Lowest level of a polyomino of 13 squares with hard, free and attractive walls

· · · · A ·
· · · B C ·
· · · D E ·
· F G H I J
K L · M · ·

In the union of these 13 unit squares, a particle has the energy ∫|∇ψ|² + ∮αψ², so that ∂ψ/∂n + αψ = 0 on the boundary. Here α = −1 along the bottom of IJ; α = 0 (free, or Neumann) along the right of ACE; and α = ∞ (hard, ψ = 0) on every other wall. Bound the lowest eigenvalue λ, in the continuum, and decide its sign. Which shared edges matter most to the lower bound?

Bounds are rounded outwards (lower ones down, upper ones up). Gaps and losses come from the printed numbers.

Along a straight run of squares, the energy per unit probability is at least the lowest level of an interval with the same length and end coefficients.

direction | runs | length | α at the ends | level ≥
along x | A | 1 | 0, ∞ | 2.467
along x | BC, DE | 2 | 0, ∞ | 0.616
along x | FGHIJ | 5 | ∞, ∞ | 0.394
along x | KL | 2 | ∞, ∞ | 2.467
along x | M | 1 | ∞, ∞ | 9.869
along y | ACEI | 4 | −1, ∞ | −0.999
along y | BDHM | 4 | ∞, ∞ | 0.616
along y | FL | 2 | ∞, ∞ | 2.467
along y | G, K | 1 | ∞, ∞ | 9.869
along y | J | 1 | −1, ∞ | 0

No square's two runs are cheaper than I's, so slicing gives λ ≥ −0.605.

From above, try a piecewise bilinear ψ with these corner values:

 ·  ·  ·  ·  0  0  ·
 ·  ·  ·  0  0  9  ·
 ·  ·  ·  0 10 14  ·
 ·  0  0  0 11  0  0
 0  0  0  0  0 20  0
 0  0  0  0  0  ·  ·

Summed over A to M, ∫|∇ψ|² = (324 + 400 + 616 + 664 + 552 + 0 + 0 + 484 + 1204 + 1600 + 0 + 0 + 0)/6 = 974 and ∫ψ² = (324 + 400 + 2752 + 1324 + 2976 + 0 + 0 + 484 + 2524 + 1600 + 0 + 0 + 0)/36 = 344. The integral of ψ² is 800/3 where α = −1. So λ ≤ 1061/516 ≤ 2.057.

Hersch's method gives each shared edge its own number p, and adds p∫ψ² over that edge to the energy on one side and −p∫ψ² on the other, which changes nothing in total. Each square then separates into intervals with these Robin coefficients at their ends (α at walls), and λ is at least the lowest square's level. The table gives each interval's two coefficients and its ground state, with rounded constants and coordinates measured within the square, and adds up the exact levels, each rounded down.

square | x ends: ground state | y ends: ground state | level ≥
A | (∞, 0): sin(πx/2) | (−1.5, ∞): sinh(1.29(1−y)) | 2.467 − 1.659 = 0.808
B | (∞, −1.1): sinh(0.553x) | (−0.7, ∞): sin(0.921(1−y)) | −0.307 + 0.847 = 0.540
C | (1.1, 0): cos(0.890(1−x)) | (−0.7, 1.5): sinh(0.445(1−y) + 0.31) | 0.792 − 0.198 = 0.594
D | (∞, −0.5): sin(1.17x) | (−0.8, 0.7): cosh(0.826(1−y) + 1.2) | 1.358 − 0.682 = 0.676
E | (0.5, 0): cos(0.653(1−x)) | (−0.3, 0.7): sin(0.409(1−y) + 0.53) | 0.426 + 0.167 = 0.593
F | (∞, −2.2): sinh(2.14x) | (2.3, ∞): sin(2.35(1−y)) | −4.580 + 5.504 = 0.924
G | (2.2, −3): cosh(3.00x + 0.93) | (∞, ∞): sin(πy) | −9.014 + 9.869 = 0.855
H | (3, −1.4): sinh(1.33x + 0.47) | (3, 0.8): sin(1.56y + 0.48) | −1.758 + 2.444 = 0.686
I | (1.4, 0.8): cos(1.34x − 0.81) | (−1, 0.3): cosh(1.13(1−y) + 0.27) | 1.804 − 1.275 = 0.529
J | (−0.8, ∞): sin(0.759(1−x)) | (−1, ∞): (1−y) | 0.576
K | (∞, −3): sinh(2.98x) | (∞, ∞): sin(πy) | −8.909 + 9.869 = 0.960
L | (3, ∞): sin(2.46(1−x)) | (∞, −2.3): sinh(2.25y) | 6.030 − 5.060 = 0.970
M | (∞, ∞): sin(πx) | (∞, −3): sinh(2.98y) | 9.869 − 8.909 = 0.960

Hence λ ≥ 0.529, set by I. Subdividing tightens this. Each row below uses the optimal p on its grid for the lower bound, and Rayleigh–Ritz with piecewise biquadratic functions for the upper one. The best trial state's kinetic energy is 2.47. Graded parts grow as 1:3:5:… from both ends.

parts per side | numbers p | functions | lower | upper | gap/kinetic energy | time
1 | 14 | 37 | 0.573 | 1.352 | 32% | 6 ms
2 equal | 80 | 179 | 0.685 | 1.234 | 22% | 10 ms
4 graded | 368 | 775 | 0.858 | 1.114 | 10% | 40 ms
8 graded | 1568 | 3215 | 0.956 | 1.068 | 4.5% | 0.1 s
16 graded | 6464 | 13087 | 1.002 | 1.050 | 1.9% | 0.6 s

The attraction is too weak to pull λ below zero, which the printed certificate is the first to prove.

The undivided squares give 0.5736 with optimal p. Here one edge at a time is held at p = 0, a plain Neumann cut, and the others are re-optimized.

edge | size of its best p | λ ≥ | loss
H–I | 1.44 | −0.1948 | 0.7684
I–J | 0.80 | −0.0206 | 0.5942
H–M | 3.06 | 0.3603 | 0.2133
C–E | 0.71 | 0.4881 | 0.0855
D–H | 0.80 | 0.5063 | 0.0673
E–I | 0.34 | 0.5081 | 0.0655
G–H | 3.05 | 0.5125 | 0.0611
A–C | 1.56 | 0.5223 | 0.0513
D–E | 0.55 | 0.5310 | 0.0426
B–C | 1.07 | 0.5406 | 0.0330
B–D | 0.72 | 0.5634 | 0.0102
F–G | 2.29 | 0.5735 | 0.0001
F–L | 2.39 | 0.5736 | <0.0001
K–L | 3.06 | 0.5736 | <0.0001

The largest p, 3.06 at K–L (tied with one other), isn't the most needed: its two squares hold <0.1% of the best trial state, and those of H–I hold 52%.